A Delsarte–Yudin test of an eigenspace embedding of the Grassmann graph of 2-dimensional subspaces of GF(2)⁴ with all antipodes as a ground state of 1/r⁶ on S¹³

N = 70 classical particles lie on the unit sphere in ℝ¹⁴, and r is the chord between two. The energy E sums 1/r⁶ over all 2415 pairs, and E₀ is its minimum. The candidate is the vertices of the Grassmann graph of 2-dimensional subspaces of GF(2)⁴, which is distance-regular with intersection array {18, 8; 1, 9}, projected on the eigenspace 3 of its adjacency matrix and normalized, together with their negatives.

Bounds are rounded outwards (lower ones down, upper ones up). Unlike other decimals, differences from a bound (also as percentages) use its printed value.

A vertex has 18, 16 others at graph distances 1, 2. The eigenvalue equation for the inner products t_i at distance i reads 18t₁ = 3, 1 + 9t₁ + 8t₂ = 3t₁, so they are 1/6, −1/4. Their squares sum to 5/2 over all vertices, which confirms the dimension 35/(5/2) = 14. The negatives repeat each count with the opposite sign.

With t = x·y = 1 − r²/2, a pair has f(t) = 1/(2 − 2t)³. The zonal polynomials of S¹³ are P₁ = t, P₂ = (14t² − 1)/13, P₃ = (16t³ − 3t)/13, P₄ = (96t⁴ − 32t² + 1)/65, … Decimals are calculated from unrounded values, and then rounded.
t | partners n | f | P₂ | P₃ | P₄
−1 | 1 | 1/64 | 1 | −1 | 1
−1/4 | 16 | 8/125 | −1/104 | 1/26 | −1/104
−1/6 | 18 | 27/343 | −11/234 | 23/702 | 1/351
1/6 | 18 | 27/125 | −11/234 | −23/702 | 1/351
1/4 | 16 | 8/27 | −1/104 | −1/26 | −1/104
So E/N = ½ Σ n f = 5.54264. The candidate's structure factors S_k = 1 + Σ n P_k are S₁ = 0, S₂ = 0, S₃ = 0, S₄ = 70/39, so it's a 3-design. Any configuration's S_k are sums of squares, and for h = Σ c_k P_k,
2E/N = 70c₀ − h(1) + Σ n (f − h) + Σ_(k≥1) c_k S_k.
A bound needs h ≤ f and c₁, c₂, … ≥ 0.

In an ideal 3-design, the 69 partners would have Σt = −1, Σt² = 4, Σt³ = −1. Gauss quadrature puts them at the roots of 55t² + 13t − 3, that is at −0.3799, 0.1436, with weights 20.83, 48.17. Let h touch f nearby. The divided differences of f at −2/5, −2/5, 1/7, 1/7 are
order 0: 125/2744, 125/2744, 343/1728, 343/1728
order 1: 1875/19208, 23855/84672, 2401/3456
order 2: 201025/592704, 2045/2688
order 3: 131525/169344
Newton's products expand as
t + 2/5 = 2/5 + P₁
(t + 2/5)² = 81/350 + (4/5) P₁ + (13/14) P₂
(t + 2/5)²(t − 1/7) = 59/2450 + (653/2800) P₁ + (299/490) P₂ + (13/16) P₃
So h = 0.181796 + 0.55008 P₁ + 0.788869 P₂ + 0.631047 P₃. The slack f − h = (25/169344)(t + 2/5)²(t − 1/7)²(8061 − 12734t + 5261t²)/(1 − t)³ is nonnegative on [−1, 1). Hence E₀/N ≥ (70c₀ − h(1))/2 ≈ (70 × 0.181796 − 79711/37044)/2, and
5.286 ≤ E₀/N ≤ 5.543.

These bounds differ by 0.257, which is 9.6% of the 2.67 saved over random positions. Of the slack, 44.2% comes from t = −1, 9.5% from t = −1/4, 17.6% from t = −1/6, 1.0% from t = 1/6 and 27.7% from t = 1/4. The candidate is not a ground state: numerical descent reaches a verified E/N ≤ 5.343, which is below the candidate's E/N by 0.200, or 78% of the gap. So 5.286 ≤ E₀/N ≤ 5.343.

Lower degrees give 4.1 (degree 1, contacts at −0.014) and 4.69 (degree 2, contacts at −1, 0.044).